Consistent marginals for the spin-(5/2, ½) XX sawtooth chain

Each cell n ∈ ℤ has spins aₙ and bₙ of lengths 5/2 and ½ (ħ = 1), and

H = Σₙ [−(aˣₙbˣₙ + aʸₙbʸₙ) − (bˣₙaˣₙ₊₁ + bʸₙaʸₙ₊₁) + 0.75 (aˣₙaˣₙ₊₁ + aʸₙaʸₙ₊₁)].

Bound the ground-state energy per cell, e, by requiring a cluster's density matrix to look translation invariant.

Gaps and percentages come from the printed, rounded numbers, unless stated otherwise.

On the consecutive sites a₁, b₁, a₂, b₂, a₃ (written a₁…a₃), sharing each term equally among its copies gives

K = −(1/2) (aˣ₁bˣ₁ + aʸ₁bʸ₁ + aˣ₂bˣ₂ + aʸ₂bʸ₂ + bˣ₁aˣ₂ + bʸ₁aʸ₂ + bˣ₂aˣ₃ + bʸ₂aʸ₃) + (3/8) (aˣ₁aˣ₂ + aʸ₁aʸ₂ + aˣ₂aˣ₃ + aʸ₂aʸ₃),

whose translates add up to H. The lowest sectors of K begin at −5.2566 for total Sᶻ = ±½ (106 states), −5.171 for ±3/2 (98) and −4.965 for ±5/2 (82). So e ≥ −5.2566 (bounds are verified and rounded outwards). Averaged over translations, the true state has the same reduced density matrix (marginal) on a₁b₁a₂ and a₂b₂a₃, and minimizing ⟨K⟩ under that condition raises the bound to −5.1997. To see what matters, each row below requires one more operator to have the same mean on all its copies in the cluster. Each was picked for its gain and simplicity, from up to 13 tried at that step. Any last rows that gained almost nothing are left out.

operator | copies' means in the previous optimal density matrix | e ≥ | part of the full gain so far | lost if only this row is dropped (from unrounded values)
aˣₙbˣₙ + aʸₙbʸₙ | 1.20, −0.82 | −5.2212 | 62% | 0.2%
(aᶻₙ)² | 0.96, 1.20, 1.01 | −5.2075 | 86% | 28%
bᶻₙ(aᶻₙ₊₁)³ | −0.09, −0.31 | −5.2045 | 92% | 2%
aᶻₙbᶻₙ | −0.089, −0.049 | −5.2034 | 93% | 3%
(aᶻₙ)²bˣₙaˣₙ₊₁ + (aᶻₙ)²bʸₙaʸₙ₊₁ | 0.161, 0.233 | −5.2030 | 94% | 0.7%

The multipliers of these conditions add terms that cancel between translates. Rounded, they give the certificate

K′ = −0.495 (aˣ₁bˣ₁ + aʸ₁bʸ₁) − 0.505 (aˣ₂bˣ₂ + aʸ₂bʸ₂) − 0.5 (bˣ₁aˣ₂ + bʸ₁aʸ₂) − 0.5 (bˣ₂aˣ₃ + bʸ₂aʸ₃) + 0.375 (aˣ₁aˣ₂ + aʸ₁aʸ₂) + 0.375 (aˣ₂aˣ₃ + aʸ₂aʸ₃) − 0.065 (aᶻ₁)² + 0.13 (aᶻ₂)² − 0.065 (aᶻ₃)² + 0.02 bᶻ₁(aᶻ₂)³ − 0.02 bᶻ₂(aᶻ₃)³ − 0.075 aᶻ₁bᶻ₁ + 0.075 aᶻ₂bᶻ₂ − 0.01 [(aᶻ₁)²bˣ₁aˣ₂ + (aᶻ₁)²bʸ₁aʸ₂] + 0.01 [(aᶻ₂)²bˣ₂aˣ₃ + (aᶻ₂)²bʸ₂aʸ₃].

The lowest sectors of K′ begin at −5.20321 for total Sᶻ = ±½, −5.171 for ±3/2 and −5.058 for ±5/2. So e ≥ −5.2033. The last row's −5.2030 uses the multipliers before rounding, and the full −5.1997 uses all the conditions, in separate certificates.

Matrix-product states of bond dimension χ give e ≤ −4.974 (χ = 2), −5.031 (χ = 4), −5.042 (χ = 8), −5.045 (χ = 16) and −5.046 (χ = 32). The best product state found has −4.854, so the correlation energy is about 0.192. The table's three lower bounds impose no condition, equal means for the terms of H, and equal marginals. The gap from the third to −5.046 is given relative to the correlation energy.

best cluster tried of each length | states | no condition | terms of H | marginals | gap | time
a₁b₁a₂ | 72 | −5.427 | −5.427 | −5.427 | 198% | 0.4 s
a₁…b₂ | 144 | −6.630 | −5.427 | −5.427 | 198% | 0.1 s
a₁…a₃ | 864 | −5.2566 | −5.221 | −5.1997 | 80% | 1 s
a₁…b₃ | 1728 | −6.004 | −5.221 | −5.191 | 76% | 6 s

Hence −5.191 ≤ e ≤ −5.046. The lower bound comes from the marginals on a₁…b₃, by a separate certificate that is not printed. On a₁…b₃, operators outside H close 17% of the gap left at −5.221.

uncertified mean | optimum on 5 spins | on 6 | trial state
aˣₙbˣₙ + aʸₙbʸₙ | 0.160 | 0.174 | 0.179
bˣₙaˣₙ₊₁ + bʸₙaʸₙ₊₁ | 0.160 | 0.141 | 0.162
aˣₙaˣₙ₊₁ + aʸₙaʸₙ₊₁ | −6.506 | −6.501 | −6.275
(aᶻₙ)² | 1.093 | 1.093 | 1.173
bᶻₙ(aᶻₙ₊₁)³ | −0.179 | −0.129 | −0.134
aᶻₙbᶻₙ | −0.063 | −0.043 | −0.048
(aᶻₙ)²bˣₙaˣₙ₊₁ + (aᶻₙ)²bʸₙaʸₙ₊₁ | 0.163 | 0.107 | 0.221

The optimum has entropy 1.43 bits on a₁…a₃ but 3.13 on a₁b₁a₂, a drop that no translation-invariant state can have. On a₁…b₃ the drop is 1.4 bits.

With coefficient g on O = aˣₙaˣₙ₊₁ + aʸₙaʸₙ₊₁, equal marginals within a₁…a₃ and freshly optimized trial states with χ ≤ 16 give:

g | e ≥ | e ≤ | product state | gap | ⟨O⟩ at the optimum | in the trial state
0.375 | −2.879 | −2.802 | −2.677 | 62% | −5.568 | −5.420
0.75 | −5.1997 | −5.045 | −4.854 | 81% | −6.506 | −6.276
1.125 | −7.664 | −7.432 | −7.142 | 80% | −6.615 | −6.418
1.5 | −10.155 | −9.848 | −9.458 | 79% | −6.665 | −6.461
2.25 | −15.169 | −14.707 | −14.118 | 78% | −6.697 | −6.491